Quantum bond vibrations in a C₂₂H₁₄ skeleton with four five-membered rings and one seven-membered ring

In a Su–Schrieffer–Heeger model without Coulomb terms, 22 π electrons in all, each of spin ½, move on 22 carbon atoms, bonded along 1–2–3–4–5–6–7–8–9–10–11–12–3, 1–5, 4–10, 11–13–14–15–16–17–13, 15–18–19–20–21–22–18. The one-electron matrix h has −t on each of the 26 bonds, and each t is the coordinate of its own untruncated oscillator, with the potential (t − 1)²/κ and the quantum ω. In units of an unstrained bond's hopping, κ = 0.8 and ω = 0.1. Enclose the ground energy E, counted from the free oscillators' zero-point energy.

Bounds are rounded outwards (lower ones down, upper ones up), and both terms of a bond's energy are rounded so as to lower it. The tables' gaps come from the printed numbers.

At t = 1, det(x + h) = (x − 1)(x² + x − 1)(x¹⁹ − 24x¹⁷ − x¹⁶ + 239x¹⁵ + 14x¹⁴ − 1281x¹³ − 65x¹² + 4010x¹¹ + 75x¹⁰ − 7439x⁹ + 268x⁸ + 7913x⁷ − 857x⁶ − 4401x⁵ + 795x⁴ + 1031x³ − 215x² − 66x + 11). The occupied Hückel levels are −2.551, −2.314, −1.988, −1.708, −1.661, −1.122, −1.000, −0.824, −0.684, −0.618, −0.420, which before rounding give −29.777. A Lewis structure that doubles 1–2, 3–12, 4–5, 6–7, 8–9, 10–11, 13–14, 15–18, 16–17, 19–20, 21–22, at t = 1.8, gives E ≤ −11·2.8 = −30.8.

At any geometry the electrons' energy is at least −tr|X|, with X = h − μ, and tr|X| ≤ tr(A + XA⁻¹X)/2 for every matrix A > 0. That is quadratic in the t's, so H lies above a set of softened harmonic oscillators. For μ = 0 and a diagonal A, each atom adds −A/2. A bond gains −ct², with c the mean of 1/A on its two atoms, and its ground energy is −c/(1 − κc) + (ω/2)(√(1 − κc) − 1).
A = 2.3, as in McClelland's bound, gives E ≥ −22·1.15 − 26(0.6667 + 0.0097) = −42.8864. Better, take A = 2.2 on the 14 atoms with two bonds and 2.6 on the eight atoms with three bonds:
eight bonds of type 2–2: c = 5/11, 1 − κc = 7/11, energy −0.7143 − 0.0102
twelve bonds of type 2–3: c = 60/143, 1 − κc = 95/143, energy −0.6316 − 0.0093
six bonds of type 3–3: c = 5/13, 1 − κc = 9/13, energy −0.5556 − 0.0084
So E ≥ −(14·2.2 + 8·2.6)/2 − 8·0.7245 − 12·0.6409 − 6·0.564 = −42.6708.

From above, relaxing the bonds to t = 1 + κp, with p the bond order, moves the levels to −3.65, −3.34, −2.89, −2.56, −2.43, −1.59, −1.42, −1.34, −1.16, −1.12, −0.59, at an elastic cost of 7.267. From the unrounded levels, that determinant gives E ≤ −36.934, and mixing in states with one phonon and one electron–hole pair gives E ≤ −37.040 (60 ms). The unrounded levels' HOMO–LUMO gap goes from 0.273 to 0.615. The tables give upper minus lower bound relative to the upper bound's gain over Hückel, here 7.263. The choice A = |X|, with μ at the Fermi level, makes the inequality exact at one geometry. At the relaxed one its diagonal is 1.91, 1.93, 2.20, 2.10, 2.23, 1.94, 1.98, 1.98, 1.95, 2.21, 2.17, 1.83, 2.18, 1.81, 2.17, 1.92, 1.92, 2.14, 1.90, 1.92, 1.92, 1.90. The first two rows are worked above, and the last bound is a separate certificate with a full matrix A.
A | E ≥ | gap
a number | −42.8864 | 80%
by number of bonds | −42.6708 | 78%
|X| with every t ≈ 1.46 | no bound: the oscillators are unstable | undefined
|X| at the relaxed geometry | no bound: the oscillators are unstable | undefined
optimized (80 ms) | −37.483 | 6.1%

The optimized A leaves frequencies of 0.29 to 0.83 times ω. Against the determinant it loses 0.549, 9.2% of that in the potential's minimum and 90.8% in zero-point energy, while the phonon admixture gains 0.106. Uncertified:
bonds | Hückel p | relaxed t | mean t in the lower bound
1–2 | 0.75 | 1.64 | 1.63
1–5 | 0.49 | 1.36 | 1.36
2–3 | 0.49 | 1.35 | 1.36
3–4 | 0.47 | 1.44 | 1.39
3–12 | 0.62 | 1.46 | 1.48
4–5 | 0.49 | 1.38 | 1.39
4–10 | 0.53 | 1.39 | 1.40
5–6 | 0.59 | 1.50 | 1.48
6–7 | 0.66 | 1.51 | 1.52
7–8 | 0.63 | 1.52 | 1.51
8–9 | 0.65 | 1.51 | 1.51
9–10 | 0.61 | 1.51 | 1.49
10–11 | 0.41 | 1.34 | 1.32
11–12 | 0.56 | 1.51 | 1.47
11–13 | 0.56 | 1.39 | 1.40
13–14 | 0.60 | 1.57 | 1.50
13–17 | 0.38 | 1.24 | 1.30
14–15 | 0.61 | 1.41 | 1.46
15–16 | 0.39 | 1.25 | 1.30
15–18 | 0.53 | 1.53 | 1.44
16–17 | 0.84 | 1.72 | 1.67
18–19, 18–22 | 0.51 | 1.34 | 1.38
19–20, 21–22 | 0.73 | 1.66 | 1.60
20–21 | 0.54 | 1.34 | 1.39

one change | range of relaxed t | E ≥, relaxed A | E ≥, optimized A | E ≤ | gap
ω = 0.03 | as above | unstable | −37.117 | −36.968 | 2.1%
ω = 0.3 | as above | unstable | −38.395 | −37.211 | 16%
ω = 0.5 | as above | unstable | −39.207 | −37.350 | 25%
ω = 1 | as above | unstable | −41.015 | −37.619 | 43%
κ = 0.1 | 1.04 to 1.08 | −30.759 | −30.756 | −30.682 | 8.2%
κ = 0.2 | 1.07 to 1.17 | −31.736 | −31.726 | −31.588 | 7.6%
κ = 0.3 | 1.10 to 1.26 | −32.709 | −32.691 | −32.493 | 7.3%
κ = 1.2 | 1.35 to 2.09 | unstable | −41.331 | −40.740 | 5.4%
κ = 1.5 | 1.41 to 2.37 | unstable | −44.251 | −43.563 | 5.0%